Power iteration with two-sided bounds for the five-state quantum Potts model on a star with three arms

The bonds ⟨ij⟩ are 1–2, 1–3, 1–4. Each site has one of five colours. A bond with equal colours has energy J, and each change of one site's colour has amplitude −h. Enclose the lowest eigenvalue E₀ for
  (a) J = 3; h = 1
  (b) J = −1; h = 1
  (c) J = −3; h = 1

Bounds are rounded outwards (lower ones down, upper ones up). Percentages come from the rounded numbers as printed.

(a) No off-diagonal element is positive, so by Perron–Frobenius some ground state is nonnegative and has every symmetry. Up to the site permutations (2 3 4) and (2 3), and renaming the colours, the amplitudes (with their weights) are ψ₁ on AAAA (5), ψ₂ on AAAB (60), ψ₃ on AABB (60), ψ₄ on AABC (180), ψ₅ on ABBB (20), ψ₆ on ABBC (180), ψ₇ on ABCD (120). The weight w counts the configurations that share an amplitude. H is symmetric for the squared norm Σ wψ², and ⟨H⟩ = Σ wψ(Hψ)/Σ wψ². On the amplitudes, H acts as
  (Hψ)₁ = 9ψ₁ − 12ψ₂ − 4ψ₅
  (Hψ)₂ = −ψ₁ + 3ψ₂ − 3ψ₃ − 6ψ₄ − 3ψ₆
  (Hψ)₃ = −3ψ₂ + 3ψ₃ − 6ψ₄ − ψ₅ − 6ψ₆
  (Hψ)₄ = −2ψ₂ − 2ψ₃ − 3ψ₄ − 2ψ₆ − 4ψ₇
  (Hψ)₅ = −ψ₁ − 3ψ₃ − 3ψ₅ − 9ψ₆
  (Hψ)₆ = −ψ₂ − 2ψ₃ − 2ψ₄ − ψ₅ − 6ψ₆ − 4ψ₇
  (Hψ)₇ = −6ψ₄ − 6ψ₆ − 4ψ₇

For any positive ψ, E₀ lies between the least and the greatest ratio Hψ/ψ (Collatz–Wielandt), taken entry by entry. A well-chosen constant minus H amplifies the ground state, at least for the first few steps. Apply 3 − H repeatedly, removing common factors. Each row gives valid bounds, rounded outwards, with the first entry that sets each, and the best are kept:
ψ | Hψ | least ratio | greatest ratio
(1, 1, 1, 1, 1, 1, 1) | (−7, −10, −13, −13, −16, −16, −16) | −16.0000 (ψ₅) | −7.0000 (ψ₁)
(10, 13, 16, 16, 19, 19, 19) | (−142, −172, −220, −220, −286, −286, −286) | −15.0527 (ψ₅) | −13.2307 (ψ₂)
(172, 211, 268, 268, 343, 343, 343) | (−2356, −2980, −3838, −3820, −5092, −5056, −5038) | −14.8455 (ψ₅) | −13.6976 (ψ₁)
The last ψ has ⟨H⟩ = −840197440/57704620 ≤ −14.5603.

Hence −14.8455 ≤ E₀ ≤ −14.5603, a gap of 2.0% of the trial energy's depth below the best unsymmetrized configuration (at 0). Numerically (uncertified) E₀ ≈ −14.5652, so the lower bound has 98% of the slack.

(b) Now
  (Hψ)₁ = −3ψ₁ − 12ψ₂ − 4ψ₅
  (Hψ)₂ = −ψ₁ − 5ψ₂ − 3ψ₃ − 6ψ₄ − 3ψ₆
  (Hψ)₃ = −3ψ₂ − ψ₃ − 6ψ₄ − ψ₅ − 6ψ₆
  (Hψ)₄ = −2ψ₂ − 2ψ₃ − 7ψ₄ − 2ψ₆ − 4ψ₇
  (Hψ)₅ = −ψ₁ − 3ψ₃ − 3ψ₅ − 9ψ₆
  (Hψ)₆ = −ψ₂ − 2ψ₃ − 2ψ₄ − ψ₅ − 6ψ₆ − 4ψ₇
  (Hψ)₇ = −6ψ₄ − 6ψ₆ − 4ψ₇

Apply −6 − H repeatedly:
ψ | Hψ | least ratio | greatest ratio
(1, 1, 1, 1, 1, 1, 1) | (−19, −18, −17, −17, −16, −16, −16) | −19.0000 (ψ₁) | −16.0000 (ψ₅)
(13, 12, 11, 11, 10, 10, 10) | (−223, −202, −183, −183, −166, −166, −166) | −17.1539 (ψ₁) | −16.6000 (ψ₅)
(145, 130, 117, 117, 106, 106, 106) | (−2419, −2166, −1951, −1949, −1768, −1764, −1762) | −16.6828 (ψ₁) | −16.6226 (ψ₇)
The last ψ has ⟨H⟩ = (−1753775 − 16894800 − 13696020 − 41045940 − 3748160 − 33657120 − 22412640)/(105125 + 1014000 + 821340 + 2464020 + 224720 + 2022480 + 1348320) ≤ −16.6510.

Hence −16.6828 ≤ E₀ ≤ −16.6510, a gap of 0.23% of the trial energy's depth below the best unsymmetrized configuration (at −3). Numerically E₀ ≈ −16.6511, so the lower bound has over 99% of the slack.

(c) Now
  (Hψ)₁ = −9ψ₁ − 12ψ₂ − 4ψ₅
  (Hψ)₂ = −ψ₁ − 9ψ₂ − 3ψ₃ − 6ψ₄ − 3ψ₆
  (Hψ)₃ = −3ψ₂ − 3ψ₃ − 6ψ₄ − ψ₅ − 6ψ₆
  (Hψ)₄ = −2ψ₂ − 2ψ₃ − 9ψ₄ − 2ψ₆ − 4ψ₇
  (Hψ)₅ = −ψ₁ − 3ψ₃ − 3ψ₅ − 9ψ₆
  (Hψ)₆ = −ψ₂ − 2ψ₃ − 2ψ₄ − ψ₅ − 6ψ₆ − 4ψ₇
  (Hψ)₇ = −6ψ₄ − 6ψ₆ − 4ψ₇

Apply −8 − H repeatedly:
ψ | Hψ | least ratio | greatest ratio
(1, 1, 1, 1, 1, 1, 1) | (−25, −22, −19, −19, −16, −16, −16) | −25.0000 (ψ₁) | −16.0000 (ψ₅)
(17, 14, 11, 11, 8, 8, 8) | (−353, −266, −197, −197, −146, −146, −146) | −20.7648 (ψ₁) | −17.9090 (ψ₃)
(217, 154, 109, 109, 82, 82, 82) | (−4129, −2830, −2017, −1999, −1528, −1492, −1474) | −19.0277 (ψ₁) | −17.9756 (ψ₇)
The last ψ has ⟨H⟩ = −122072725/6661525 ≤ −18.3250.

Hence −19.0277 ≤ E₀ ≤ −18.3250, a gap of 7.5% of the trial energy's depth below the best unsymmetrized configuration (at −9). Numerically E₀ ≈ −18.3298, so the lower bound has over 99% of the slack.